Klein–Gordon levels of a pion bound to an exponential Nd nucleus, from both sides

In the continuum in three dimensions (ħ = c = 1, unit mass), (E − V)²ψ = (1 − ∇²)ψ with V = −0.438[1/r − (1/r + 0.5)e^(−r)]. This models a fixed nucleus with Z = 60, with rounded parameters and no other forces, and mc² is taken as 139.6 MeV. Bound the lowest positive E for ℓ = 0, ℓ = 1 and ℓ = 2. Errors are relative to the binding energy 1 − E.

Bounds are rounded outwards (lower ones down, upper ones up). Errors come from the printed numbers.

In each sector, and for any φ(r), completing a square gives 1 − ∇² ≥ M = 1 + φ′ + (2ℓ + 2)φ/r − φ². A solution needs (E − V)² ≥ M somewhere, and V ≤ 0, so E ≥ inf L with L = V + √M. From above, a trial energy E < 1 is at or above the level once ⟨(E − V)²⟩ ≥ 1 + ⟨p²⟩ in some state, so any reduced radial function u gives E ≤ ⟨V⟩ + √(1 + ⟨p²⟩ − ⟨V²⟩ + ⟨V⟩²). From a simple start, and with coefficients from convex optimization, each step adds the term that does best and can be rounded and proved in interval arithmetic, with near ties going to the shorter formula. A few of the others, picked by rank, are compared with it, using unrounded and uncertified optima. The tables give L at a few radii, the lower bound's error, and the time to round and prove it. Errors are measured from the middle of a validated node count's interval.

Take ℓ = 0. As V ≥ −0.438/r, N = ½ + √(0.25 − 0.191844) ≈ 0.741156 gives E ≥ N/√(N² + 0.191844) ≥ 0.8609 (129%).
1. With φ = 0.3, M = 0.6/r + 0.91 and L ≥ 0.9251, tightest at r ≈ 3.4.
2. Adding e^(−0.5r) removes 85% of the error. That gain would be 88% as large with r e^(−0.1r) and 41% with 1/(5 + r). With φ = 0.305 − 0.305e^(−0.5r), M = 0.61/r + 0.906975 − 0.61e^(−0.5r)/r + 0.33855e^(−0.5r) − 0.093025e^(−r) and L ≥ 0.9371, tightest at r ≈ 4.3.
3. Adding r/√(25 + r²) removes 83% of the error. That gain would be 96% as large with r e^(−0.5r) and 59% with r/(0.5 + r). With φ = 0.237 − 0.237e^(−0.5r) + 0.0883r/√(25 + r²), φ′ + 2φ/r = 0.474/r + 0.1185(r − 4)e^(−0.5r)/r + 0.0883(75 + 2r²)/(25 + r²)^(3/2) and L ≥ 0.93879, tightest at r ≈ 2.4 and 6.8.
4. Adding r e^(−2r) removes 34% of the error. That gain would be 81% as large with e^(−5r) and 14% with r/(0.04 + r²). With φ = 0.23 − 0.226e^(−0.5r) + 0.0961r/√(25 + r²) − 0.042r e^(−2r), φ′ + 2φ/r = 0.46/r + 0.113(r − 4)e^(−0.5r)/r + 0.0961(75 + 2r²)/(25 + r²)^(3/2) + 0.042(2r − 3)e^(−2r) and L ≥ 0.93891, tightest at r ≈ 2.6 and 7.0.
A node count gives 0.9391379 < E < 0.9391380.
step | L(0.9) | L(2.5) | L(4.7) | L(7.9) | L(10) | error | time
1 | 1.0559 | 0.9295 | 0.9283 | 0.9376 | 0.9411 | 23% | 20 ms
2 | 0.9538 | 0.9390 | 0.9372 | 0.9392 | 0.9410 | 3.3% | 70 ms
3 | 0.94378 | 0.93880 | 0.93899 | 0.93886 | 0.93928 | 0.57% | 0.2 s
4 | 0.94103 | 0.93892 | 0.93908 | 0.93896 | 0.93932 | 0.37% | 0.2 s
u = r e^(−0.26r) has ⟨p²⟩ = 0.0676, ⟨V⟩ ≈ −0.09178 and ⟨V²⟩ ≈ 0.01025, so the root is about 1.03236 and E ≤ 0.9406 (2.4%). u = r e^(−0.313√(r² + 6.25)) has ⟨p²⟩ ≈ 0.0714357, ⟨V⟩ ≈ −0.0951310 and ⟨V²⟩ ≈ 0.0106736, so the root is about 1.0343172 and E ≤ 0.939187 (0.081%). The Schrödinger level, near 0.94048 with its rest mass, is too high by about 2.2%.

Take ℓ = 1. As V ≥ −0.438/r, N = ½ + √(2.25 − 0.191844) ≈ 1.93463 gives E ≥ N/√(N² + 0.191844) ≥ 0.9753 (4.5%).
1. With φ = 0.219, M = 0.876/r + 0.952039 and L ≥ 0.97554, tightest at r ≈ 6.6.
2. Adding r e^(−r) removes 42% of the error. That gain would be 94% as large with r/(100 + r²). With φ = 0.218 − 0.3r e^(−r), M = 0.872/r + 0.952476 − 1.5e^(−r) + 0.4308r e^(−r) − 0.09r²e^(−2r) and L ≥ 0.97589, tightest at r ≈ 9.0.
3. Adding r/(400 + r²) removes 52% of the error. That gain would be 99.7% as large with r e^(−0.05r). With φ = 0.202 − 0.25r e^(−r) + 0.63r/(400 + r²), M = 0.808/r + 0.959196 + 3.15/(400 + r²) − 0.25452r/(400 + r²) − 1.25e^(−r) + 0.351r e^(−r) − 1.6569r²/(400 + r²)² + 0.315r²e^(−r)/(400 + r²) − 0.0625r²e^(−2r) and L ≥ 0.97614, tightest at r ≈ 7.1 and 23.
A node count gives 0.976367387 < E < 0.976367388.
step | L(3) | L(6.5) | L(11) | L(17) | L(30) | error | time
1 | 0.98754 | 0.97555 | 0.97590 | 0.97602 | 0.97598 | 3.5% | 30 ms
2 | 0.98159 | 0.97639 | 0.97596 | 0.97612 | 0.97613 | 2.0% | 80 ms
3 | 0.97825 | 0.97617 | 0.97637 | 0.97624 | 0.97626 | 0.96% | 0.1 s
u = r² e^(−0.21r) has ⟨p²⟩ = 0.0441, ⟨V⟩ ≈ −0.0451423 and ⟨V²⟩ ≈ 0.0025606, so the root is about 1.0215563 and E ≤ 0.976414 (0.20%). u = r² e^(−0.22√(r² + 6.25)) has ⟨p²⟩ ≈ 0.044824333, ⟨V⟩ ≈ −0.045556147 and ⟨V²⟩ ≈ 0.002570596, so the root is about 1.021924214 and E ≤ 0.97636807 (0.0029%).

Take ℓ = 2. As V ≥ −0.438/r, N = ½ + √(6.25 − 0.191844) ≈ 2.96133 gives E ≥ N/√(N² + 0.191844) ≥ 0.989238 (0.10%).
1. With φ = 0.1483, M = 0.8898/r + 0.97800711 and L ≥ 0.98892, tightest at r ≈ 6.7 and ∞.
2. Adding 1/(2 + r) removes 97% of the error. That gain would be 99.8% as large with r/(1 + r). With φ = 0.1462 + 0.0437/(2 + r), M = 0.8772/r + 0.97862556 + 0.2622/(r(2 + r)) − 0.01277788/(2 + r) − 0.04560969/(2 + r)² and L ≥ 0.9892399, tightest at r ≈ 11 and 29.
3. Adding e^(−0.5r) removes 67% of the error. That gain would be 33% as large with r e^(−0.5r). With φ = 0.14625 + 0.039/(2 + r) − 0.075e^(−0.5r), M = 0.8775/r + 0.9786109375 + 0.234/(r(2 + r)) − 0.0114075/(2 + r) − 0.45e^(−0.5r)/r + 0.0594375e^(−0.5r) − 0.040521/(2 + r)² + 0.00585e^(−0.5r)/(2 + r) − 0.005625e^(−r) and L ≥ 0.9892461, tightest at r ≈ 17 and 70.
A node count gives 0.989249195 < E < 0.989249196.
step | L(8) | L(15) | L(22) | L(33) | L(50) | error | time
1 | 0.98900 | 0.98929 | 0.98928 | 0.98921 | 0.98914 | 3.1% | 30 ms
2 | 0.9892859 | 0.9892422 | 0.9892407 | 0.9892402 | 0.9892419 | 0.086% | 0.1 s
3 | 0.9892502 | 0.9892468 | 0.9892467 | 0.9892468 | 0.9892463 | 0.029% | 0.2 s
u = r³ e^(−0.15r) has ⟨p²⟩ = 9/400 = 0.0225, ⟨V⟩ ≈ −0.02188906 and ⟨V²⟩ ≈ 0.00057343, so the root is about 1.01114079 and E ≤ 0.9892518 (0.024%). u = r^3.01 e^(−0.148r) has ⟨p²⟩ ≈ 0.021758748, ⟨V⟩ ≈ −0.021526351 and ⟨V²⟩ ≈ 0.000554317, so the root is about 1.010775848 and E ≤ 0.98924950 (0.0028%).

Without the node counts, the best bounds above put the steps from one of these levels to the next between 5.158 and 5.230 MeV, and between 1.797 and 1.831 MeV.